Is there a gap in a weighted Fredkin chain?

Each site of an infinite chain has the states |u⟩, |d⟩, and H = Σhᵢ, where hᵢ acts on 3 consecutive sites as P₁ + 2P₂ + P₃, with orthogonal projectors on
P₁: |udu⟩ − |uud⟩
P₂: |dud⟩ − 3|udd⟩
P₃: |uuu⟩
Bound Δ, the infimum of the positive spectrum over all finite defects and domain walls between zero-energy states.

All bounds are rounded outwards (lower ones down, upper ones up). The percentage width comes from the printed bounds, as does the percentage after “at least”, which is rounded down.

The moves conserve the count N(d). Up to period 3, the repeating pattern on which no term acts is d.

Upper bounds. H maps a finite defect in such patterns only to other shapes and positions of it, and any positive level among these is at least Δ (z is the Bloch phase per step, tried at ±1). A search of hundreds of defects for low levels gave this example:
- …ddd u ddd… only hops, in steps of 1. On it 5H = 10 − 3z − 3z⁻¹. At z = 1 this is 4/5.

On 4 sites, h₁+h₂ splits the strings on which it acts into connected classes:
uuuu: 2
uuud uudu uduu: [[3,−1,0], [−1,2,−1], [0,−1,1]]/2, characteristic polynomial (x − 1)(4x² − 8x + 1), eigenvalues (2 − √3)/2, 1, (2 + √3)/2
uudd udud: [[23,−11], [−11,7]]/10, characteristic polynomial 5x² − 15x + 2, eigenvalues (15 − √185)/10, (15 + √185)/10
uddu duud dudu: [[18,0,−6], [0,5,−5], [−6,−5,7]]/10, characteristic polynomial x(10x² − 30x + 19), eigenvalues 0, (15 − √35)/10, (15 + √35)/10
uddd dudd ddud: [[9,−3,0], [−3,10,−3], [0,−3,1]]/5, eigenvalues 0, 7/5, 13/5
duuu: 1

On 5 sites, h₁+h₂+h₃ has these lowest classes:
uuuud uuudu uuduu uduuu: [[5,−1,0,0], [−1,4,−1,0], [0,−1,2,−1], [0,0,−1,3]]/2, characteristic polynomial (x − 2)(2x³ − 10x² + 14x − 5), eigenvalues 0.548, 1.60, 2, 2.85
uuudd uudud uuddu uduud ududu: [[33,−11,0,0,0], [−11,12,0,−5,0], [0,0,23,0,−11], [0,−5,0,10,−5], [0,0,−11,−5,12]]/10, characteristic polynomial 400x⁵ − 3600x⁴ + 11020x³ − 13300x² + 5725x − 561, eigenvalues 0.137, 0.626, 1.44, 3.02, …
uuddd ududd uddud duudd dudud: [[23,−11,0,0,0], [−11,25,−6,0,0], [0,−6,20,0,−6], [0,0,0,23,−11], [0,0,−6,−11,9]]/10, eigenvalues 0.128, 1.14, 2.11, 2.98, …
udduu duuud duudu duduu: [[18,0,0,−6], [0,15,−5,0], [0,−5,10,−5], [−6,0,−5,7]]/10, characteristic polynomial 20x⁴ − 100x³ + 163x² − 91x + 9, eigenvalues 0.125, 0.937, 1.81, 2.13
udddu duddu dduud ddudu: [[18,−6,0,0], [−6,20,0,−6], [0,0,5,−5], [0,−6,−5,7]]/10, characteristic polynomial x(50x³ − 250x² + 377x − 172), eigenvalues 0, 0.876, 1.49, 2.63
udddd duddd ddudd dddud: [[9,−3,0,0], [−3,10,−3,0], [0,−3,10,−3], [0,0,−3,1]]/5, characteristic polynomial x(x − 2)(25x² − 100x + 82), eigenvalues 0, (10 − 3√2)/5, 2, (10 + 3√2)/5
duuuu: 2
dduuu: 1

A short certificate, checked exactly, is M = 0.25{h₁,h₂} + 0.25{h₂,h₃} + 0.35{h₃,h₄} + 0.15{h₄,h₅} + 0.45{h₁,h₃} + 0.5{h₂,h₄} + 0.05{h₃,h₅} + 0.4{h₁,h₄} + 0.6{h₂,h₅} + {h₁,h₅} + ΣᵢΣ_P aᵢ(P) g(P) Pᵢ ≥ 0, where h = Σg(P) P:
projector | g | a₁, a₂, a₃, a₄, a₅ | g − Σa
P₁ | 1 | 0, 0.05, 0.34, 0.25, 0.09 | 0.27
P₂ | 2 | 0.07, 0.55, 0.4, 0.5, 0.21 | 0.27
P₃ | 1 | −0.25, 0, 0.7, 0.2, 0.08 | 0.27
The anticommutators have total weight 1 at each distance up to 4, as in H², and farther terms commute and have products ≥ 0. So the translates of M add up to at most H² − 0.27H, and Δ ≥ 0.27.

Lower bounds. Let εₘ be the least nonzero level of m consecutive terms with open ends. Terms more than 2 apart commute, so their products are ≥ 0, and ‖h‖ ≤ 2. Squaring the block and adding its translates, as Knabe did, then gives Δ ≥ (mεₘ − 2² × 2)/(m − 2), which no length below makes positive. More flexibly, a semidefinite program makes Σᵢⱼhᵢhⱼ/(m − |i − j|) − γΣhᵢ/m + Y⊗1 − 1⊗Y ≥ 0 on the block, where Y acts on the excited states of m − 1 terms, within each class of strings that they connect. Over all translates Y cancels and only distant products are missing, so H² ≥ γH and Δ ≥ γ.
m | largest matrix | εₘ ≥ | in the class of | unknowns in Y | γ | seconds
3 | 5 | 0.1246 | udduu | 17 | fails (≈ −0.046) | 0.03
4 | 9 | 0.1235 | uddduu | 65 | 0.358 | 0.09
5 | 14 | 0.1234 | udddduu | 219 | 0.489 | 0.1
6 | 28 | 0.1233 | uddddduu | 749 | 0.630 | 0.4
7 | 48 | 0.1233 | udddddduu | 2561 | 0.760 | 5
8 | 90 | 0.1233 | uddddddduu | – | not run | 0.08
9 | 165 | 0.1233 | udddddddduu | – | not run | 0.2

What mattered at m = 6. Each version of that inequality is limited by a worst block state (uncertified), whose products at distance 0, 1, … add up to about the best γ, in units of its energy. With Y = 0 it has ≈0, ≈0, <1, 1, 66, 33% of its energy on successive terms, whereas Y forces equal shares.
version | % of its energy in the leading parts of h | products by distance | γ
Y = 0 | P₁: 66, P₂: 34 | 1.337, −1.468, 0.022, ≈0, ≈0, ≈0 | none
no products beyond distance 2 | P₁: 65, P₂: 33, P₃: 2 | 1.330, −1.319, 0.234 | 0.244
full | P₁: 63, P₂: 29, P₃: 8 | 1.289, −1.278, 0.282, 0.140, 0.132, 0.067 | 0.630

So 0.760 ≤ Δ ≤ 4/5, a width of 5.0% of the upper bound. The level ε₉ ≤ 0.1234, with ≈0, ≈0, ≈0, ≈0, ≈0, <1, 1, 50, 49% of its energy on successive terms, lies at least 83% below Δ: the ends put it inside the bulk gap.